The first gap of a non-separable two-dimensional optical lattice, without searching the zone

An atom in the infinite continuum has H = −(∂x² + 1.5∂y²) + V, of period 2π in each coordinate, with

V = −0.8 C₁ − C₂ + 0.4 C₃
C₁ = cos x
C₂ = cos y
C₃ = cos x cos y

All quantities are dimensionless, and Eₙ(k) is the nth Bloch level. Bound Δ = min E₂(k) − max E₁(k).

Bounds are rounded outwards (lower ones down, upper ones up). Percentages and bounds on Δ come from the printed numbers.

First compare with separable potentials. For factors in [−1, 1], a product falls short of 1 by at most the sum of their shortfalls, and is at most the mean of their squares. Both bounds are exact at the origin:

−1 + cos x + cos y ≤ C₃ ≤ 1/2 + (1/4) cos 2x + (1/4) cos 2y
V ≥ V₋ = −0.4 − 0.4 cos x − 0.6 cos y
V ≤ V₊ = 0.2 − 0.8 cos x + 0.1 cos 2x − cos y + 0.1 cos 2y

Their bands are sums of one-dimensional bands, whose edges are periodic or antiperiodic levels. Leaving out the constants:

axis | V₋: band 1 starts above | V₋: band 2 starts above | V₊: band 1 ends below
x | −0.076 | 0.427 | −0.200
y | −0.113 | 0.641 | −0.181

So E₁ ≤ 0.2 − 0.2 − 0.181 = −0.181 and, exciting along x, E₂ ≥ −0.4 + 0.427 − 0.113 = −0.086. That proves Δ ≥ 0.095.

Next put walls at x, y = ±π. Every Bloch state is allowed by free (Neumann) walls, and every state within hard (Dirichlet) walls obeys any Bloch condition. So at all k, E₂ is at least the second free level N₂, and E₁ at most the first hard level D₁. The box's states separate by parity. Term by term V ≥ −(0.8×1 + 1×1 + 0.4×1) = −2.2, and subdividing the cell proves V ≥ v = −1.41.

The factor cosⁿ(x/2) vanishes on the walls, and has ⟨−∂x²⟩ = n²/(8n − 4) and ⟨cos hx⟩ = n!²/[(n − h)!(n + h)!]. The product with n = 2 and 1 has kinetic energy 1/3 + 3/8, and ⟨C₁⟩ = 2/3, ⟨C₂⟩ = 1/2 and ⟨C₃⟩ = 1/3. So D₁ ≤ −0.191, which with the bound from V₋ gives Δ ≥ 0.105.

N₂ is the least of the second all-even free level and the other parities' lowest ones. To see how one is bounded, take the lowest that is odd only in x.

function | kinetic energy t | mean square
f₁ = sin(x/2) | 0.25 | 1/2
f₂ = sin(x/2) cos y | 1.75 | 1/4
f₃ = sin(3x/2) | 2.25 | 1/2
f₄ = sin(3x/2) cos y | 3.75 | 1/4
f₅ = sin(x/2) cos 2y | 6.25 | 1/4
f₆ = sin(3x/2) cos 2y | 8.25 | 1/4

C₁f₁ = −(1/2) f₁ + (1/2) f₃
C₂f₁ = f₂
C₃f₁ = −(1/2) f₂ + (1/2) f₄
Vf₁ = 0.4 f₁ − 1.2 f₂ − 0.4 f₃ + 0.2 f₄
C₁f₂ = −(1/2) f₂ + (1/2) f₄
C₂f₂ = (1/2) f₁ + (1/2) f₅
C₃f₂ = −(1/4) f₁ + (1/4) f₃ − (1/4) f₅ + (1/4) f₆
Vf₂ = −0.6 f₁ + 0.4 f₂ + 0.1 f₃ − 0.4 f₄ − 0.6 f₅ + 0.1 f₆

Orthogonal to f₁ and f₂, H ≥ t + v ≥ 2.25 − 1.41 = 0.84. So E = 0.11 is a lower bound if the Schur complement of H − E on f₁ and f₂ is nonnegative. Each other function lowers that by at most the product of its couplings over t + v − E, which leaves 1/2 × [[a, b], [b, c]], with
a = 0.54 − 0.16/0.73 − 0.02/2.23 ≥ 0.311
c = 1.02 − 0.01/0.73 − 0.08/2.23 − 0.18/4.73 − 0.005/6.73 ≥ 0.931
|b| = |−0.6 + 0.04/0.73 + 0.04/2.23| ≤ 0.528
As a > 0 and ac ≥ b², this level is at least 0.11. That is above the −0.086 from V₋.

In large bases of sines and cosines, Ritz's method and a Schur complement, with V ≥ −1.41 on the omitted functions, give:

walls | first function | its energy | lowest level | second level
free | 1 | 0 | [−0.455, −0.454] | [0.813, 0.814]
free | sin(y/2) | 0.875 | [0.439, 0.440] | –
free | sin(x/2) | 0.65 | [0.20568, 0.20569] | –
free | sin(x/2) sin(y/2) | 1.625 | [1.352, 1.353] | –
hard | cos(x/2) cos(y/2) | −0.175 | [−0.25640, −0.25639] | –

So N₂ ≥ 0.20568, from the sin(x/2) level, D₁ ≤ −0.25639, and Δ ≥ 0.46207. Conversely, E₂ ≤ 0.20569 at k = (1/2, 0) and E₁ ≥ −0.25640 at (1/2, 1/2), so Δ ≤ 0.46209. Reflected in the walls, a box's states are Bloch states, and here the walls lose nothing within the precision. Smaller bases, with at least one function for each level, fall short of that upper bound on Δ as follows.

kinetic energy up to | free functions | N₂ ≥ | D₁ ≤ | Δ ≥ | relative shortfall | time
1 | 5 | −0.45 | −0.17 | −0.28 | 161% | 7 ms
2.5 | 10 | 0.196 | −0.174 | 0.370 | 20% | 17 ms
5 | 17 | 0.2020 | −0.2559 | 0.4579 | 0.91% | 7 ms
10 | 33 | 0.20567 | −0.25638 | 0.46205 | 0.0087% | 8 ms

Moving one pair of walls to 0 and 2π gives N₂ ≥ −0.387 and D₁ ≤ 0.284 for x; N₂ ≥ −0.334 and D₁ ≤ 0.476 for y. Each of these fails to separate the bands.